⁷⁰Se in Elliott's model with spin–orbit coupling: Casimir bounds

⁷⁰Se is modelled as 14 protons and 16 neutrons in the pf shell, a finite basis of ten oscillator orbitals, outside ⁴⁰Ca. In MeV,
H = −0.01 Q·Q − 0.5 Σl·s,
where Q = Σ √(16π/5) r²Y₂ is Elliott's quadrupole operator within the shell (oscillator length 1), and Σl·s is the spin–orbit coupling. Bound the ground-state energy E.

Bounds are rounded outwards (lower ones down, upper ones up). Gaps come from the printed numbers.

E is at least the sum of the terms' separate minima, which group theory bounds. Q·Q = 4C − 3L(L + 1) ≤ 4C, with the SU(3) Casimir C = λ² + μ² + λμ + 3λ + 3μ. The orbital symmetry is a Young diagram of 30 boxes, with at most four columns (for the four spin–isospin states), the first two holding at least 16. Its greatest C comes from giving its rows to orbitals (n_z, n_x, n_y) in an extreme order, with λ = Σ(n_z − n_x) and μ = Σ(n_x − n_y). For [4 4 4 4 4 4 4 2],
4·(3,0,0) + 4·(2,1,0) + 4·(1,2,0) + 4·(2,0,1) + 4·(0,3,0) + 4·(1,1,1) + 4·(0,2,1) + 2·(1,0,2) = (38, 36, 16), so (λ, μ) = (2, 20) and C = 510.
Another order gives 4·(3,0,0) + 4·(2,1,0) + 4·(2,0,1) + 4·(1,2,0) + 4·(1,1,1) + 4·(1,0,2) + 4·(0,3,0) + 2·(0,2,1) = (40, 32, 18), so (λ, μ) = (8, 14) and C = 438.
The best eight of the 23 diagrams are:
diagram | quanta | (λ, μ) | C | −0.04 C
[4 4 4 4 4 4 4 2] | (38, 36, 16) | (2, 20) | 510 | −20.4
[4 4 4 4 4 4 4 1 1] | 4·(3,0,0) + 4·(2,1,0) + 4·(1,2,0) + 4·(2,0,1) + 4·(0,3,0) + 4·(1,1,1) + 4·(0,2,1) + (1,0,2) + (0,1,2) = (37, 37, 16) | (0, 21) | 504 | −20.16
[4 4 4 4 4 4 3 3] | 4·(3,0,0) + 4·(2,1,0) + 4·(2,0,1) + 4·(1,2,0) + 4·(1,1,1) + 4·(0,3,0) + 3·(1,0,2) + 3·(0,2,1) = (39, 34, 17) | (5, 17) | 465 | −18.6
[4 4 4 4 4 4 3 2 1] | 4·(3,0,0) + 4·(2,1,0) + 4·(1,2,0) + 4·(2,0,1) + 4·(0,3,0) + 4·(1,1,1) + 3·(0,2,1) + 2·(1,0,2) + (0,1,2) = (38, 35, 17) | (3, 18) | 450 | −18
[4 4 4 4 4 4 2 2 2] | 4·(3,0,0) + 4·(2,1,0) + 4·(2,0,1) + 4·(1,2,0) + 4·(1,1,1) + 4·(0,3,0) + 2·(1,0,2) + 2·(0,2,1) + 2·(0,1,2) = (38, 34, 18) | (4, 16) | 396 | −15.84
[4 4 4 4 4 3 3 3 1] | 4·(3,0,0) + 4·(2,1,0) + 4·(1,2,0) + 4·(2,0,1) + 4·(0,3,0) + 3·(1,1,1) + 3·(0,2,1) + 3·(1,0,2) + (0,1,2) = (38, 34, 18) | (4, 16) | 396 | −15.84
[4 4 4 4 4 4 3 1 1 1] | 4·(3,0,0) + 4·(2,1,0) + 4·(1,2,0) + 4·(2,0,1) + 4·(0,3,0) + 4·(1,1,1) + 3·(0,2,1) + (1,0,2) + (0,1,2) + (0,0,3) = (37, 35, 18) | (2, 17) | 384 | −15.36
[4 4 4 4 4 3 3 2 2] | 4·(3,0,0) + 4·(2,1,0) + 4·(1,2,0) + 4·(2,0,1) + 4·(0,3,0) + 3·(1,1,1) + 3·(0,2,1) + 2·(1,0,2) + 2·(0,1,2) = (37, 35, 18) | (2, 17) | 384 | −15.36

Next, l·s is 3/2 in f7/2, 1/2 in p3/2, −1 in p1/2 and −2 in f5/2. Filling in that order with protons and with neutrons, Σl·s ≤ [8·(3/2) + 4·(1/2) + 2·(−1)] + [8·(3/2) + 4·(1/2) + 2·(−1) + 2·(−2)] = 20. Together, E ≥ −20.4 − 0.5·20 = −30.4 MeV.

The density-matrix conditions DQG (⟨O†O⟩ ≥ 0 for O quadratic in the nucleon operators) and T1, T2 (⟨O†O + OO†⟩ ≥ 0 for cubic O), averaged over isospin with ⟨T²⟩ ≥ 2, treat the terms together. The caps Q·Q ≤ 2040 and Σl·s ≤ 20 can be added to them. Gaps to the best upper bound are shares of the quadrupole energy's cap, 20.4 MeV, and the relaxations' means are uncertified.
method | bound | gap | ⟨Q·Q⟩ | ⟨Σl·s⟩ | time
separate minima | ≥ −30.40 | 49% | – | – | –
DQG | ≥ −26.33 | 29% | 2467.13 | 3.31 | 0.2 s
DQG, caps | ≥ −24.96 | 22% | 2040.00 | 9.11 | 0.2 s
DQG, T1, T2 | ≥ −23.00 | 12% | 2040.26 | 5.19 | 33 s
DQG, T1, T2, caps | ≥ −23.00 | 12% | 2040.00 | 5.19 | 28 s
Hartree–Fock | ≤ −20.48 | – | 1804.57 | 4.88 | 0.5 s

The DQG optimum exceeds Q·Q's cap by 427.13. Adding one cap alone raises its bound to −24.96 for Q·Q, and the other changes nothing to these digits. With T1 and T2, the optimum exceeds Q·Q's cap by 0.26. In the best trial state, the terms fall short of their caps by 0.01·(2040 − 1804.57) ≈ 2.35 MeV (Q·Q) and 0.5·(20 − 4.88) ≈ 7.56 MeV (Σl·s). In all, −23.00 ≤ E ≤ −20.48 MeV, with the lower bound from the row for DQG, T1 and T2, whose own certificate isn't printed. Since no other term can pass its cap, the ground state has ⟨Q·Q⟩ ≥ (20.48 − 0.5·20)/0.01 ≥ 1048.